Barta bounds for the 5gφ level of NaF¹⁹⁺ at R = 0.5

An electron in ℝ³ has H = −½Δ − 11/r_A − 9/r_B in atomic units, with A and B fixed 0.5 apart. With ξ = (r_A+r_B)/0.5 and η = (r_B−r_A)/0.5, 5gφ is ρ³e^(3iφ)f(ξ)g(η), in cylindrical ρ and φ, where f has no node and g has one node. We enclose its energy E without any integral.

Bounds are rounded outwards (lower ones down, upper ones up). Gaps come from the printed bounds.

For E = −8p², 2r_Ar_B(H−E) acts on fg as the sum of
X = −(ξ²−1)∂² − 8ξ∂ + p²(ξ²−1) − 10ξ and Y = −(1−η²)∂² + 8η∂ + p²(1−η²) − η.
X's lowest eigenvalue α and Y's second β grow with p and cancel at 5gφ, so α + β ≥ 0 at some p proves E ≥ −8p². Barta's inequality, applied between the nodes, keeps them within the ranges of Xf/f and Yg/g for trial functions with the right numbers of nodes. These ratios have poles unless Xf and Yg vanish at the nodes.

From below, take p = 0.996, t = (ξ−1)/(ξ+1) in [0,1), and f = (ξ+1)^(1.021) e^(−0.996ξ)h(t). Then Xf/f has the term (1.992×5.021 − 10)ξ ≥ 0.001832, and the rest is −6.1178 − 4.1054t − [t(1−t)²h″ + (4 − 3.942t − 4.042t²)h′]/h. Put h = exp(∫v dt) with v = 0.449. That makes the rest
−7.9138 − 2.5371t + 2.2181t² − 0.2016t³,
whose turning and end values are −7.9138 at t = 0, −8.6823 at 0.63 and −8.4345 at 1. Adding the ξ term's 0.001832, α ≥ −8.681.
Put g = (η−0.026)exp(∫v dη) with v = ℓ + (η−0.026)(0.09 − 0.002η), where ℓ ≈ 0.1041 has the least degree that makes Yg vanish at 0.026. Then Yg/g = 0.9920 − η − 0.9920η² − (1−η²)(0.1004 + 0.0143η + 0.0077η² − 0.0004η³ + (4×10⁻⁶)η⁴) + 8η(0.1017 + 0.0901η − 0.002η²) − (−7.8254 − 0.2121η − 0.18η² + 0.004η³), the last bracket coming from differentiating the factor (η−0.026). That is
8.7170 + 0.0117η + 0.0011η² − 0.0053η³ + 0.0077η⁴ − 0.0004η⁵ + (4×10⁻⁶)η⁶,
whose turning and end values are 8.7198 at η = −1, 8.7126 at −0.56 and 8.7318 at 1. So β ≥ 8.712, α + β ≥ 0.031, and E ≥ −8(0.996)² ≥ −7.937. Here and below, coefficients are shown rounded, but each step and value uses the exact ones.

From above, take p = 0.97, and f = (ξ+1)^(1.15) e^(−0.97ξ)h(t). Then Xf/f has the term (1.94×5.15 − 10)ξ ≤ −0.009, and the rest is −6.831 − 4.773t − [t(1−t)²h″ + (4 − 3.58t − 4.3t²)h′]/h. Put h = exp(∫v dt) with v = 0.61. That makes the rest
−9.271 − 2.961t + 3.367t² − 0.372t³,
whose turning and end values are −9.271 at t = 0, −9.958 at 0.48 and −9.237 at 1. Adding the ξ term's −0.009, α ≤ −9.24.
Put g = (η−0.03)exp(∫v dη) with v = ℓ + (η−0.03)(0.08), where ℓ ≈ 0.120 has the least degree that makes Yg vanish at 0.03. Then Yg/g = 0.941 − η − 0.941η² − (1−η²)(0.094 + 0.019η + 0.006η²) + 8η(0.118 + 0.08η) − (−7.847 − 0.240η − 0.16η²)
= 8.694 + 0.163η − 0.053η² + 0.019η³ + 0.006η⁴,
which runs from 8.465 at η = −1 to 8.829 at 1. So β ≤ 8.83, α + β ≤ −0.41, and E ≤ −8(0.97)² ≤ −7.52.

At p = 0.996, α's floor −8.681 becomes −10.23 without the coefficient 0.449. At p = 0.996, β's floor 8.712 becomes 6.76 with the node 0.026 at −0.024, 6.78 with the node 0.026 at 0.076, 7.98 without the coefficient 0.09 and 8.703 without the coefficient −0.002. Without (ξ+1)^(1.021), Xf/f would fall like −2.032ξ and give no bound.

Tuning p, the nodes and the polynomials in the two exponents, of the listed degrees in t and η, gives these bounds on E. It starts from a fit to the finite-difference results below. The slack is how far the floors lie under α and β at the true p.
degrees | lower | upper | gap/(−E) | slack under α, β | time
0, 1 | −8.66 | −6.56 | 27% | 2, 0.7 | 30 ms
0, 2 | −8.40 | −6.66 | 22% | 2, 0.003 | 0.1 s
1, 3 | −7.93 | −7.73 | 2.5% | 0.02, 0.0002 | 0.1 s
1, 4 | −7.93 | −7.73 | 2.5% | 0.02, 1×10⁻⁵ | 0.2 s
2, 5 | −7.9164 | −7.9131 | 0.042% | 0.003, 2×10⁻⁶ | 0.2 s
3, 7 | −7.91540 | −7.91501 | 0.0049% | 8×10⁻⁵, <10⁻⁶ | 0.2 s
4, 9 | −7.915371 | −7.915355 | 0.00020% | 2×10⁻⁵, <10⁻⁶ | 0.3 s

Finite differences, uncertified, give E ≈ −7.91536 and α = −β ≈ −8.716, with g vanishing at η ≈ 0.026.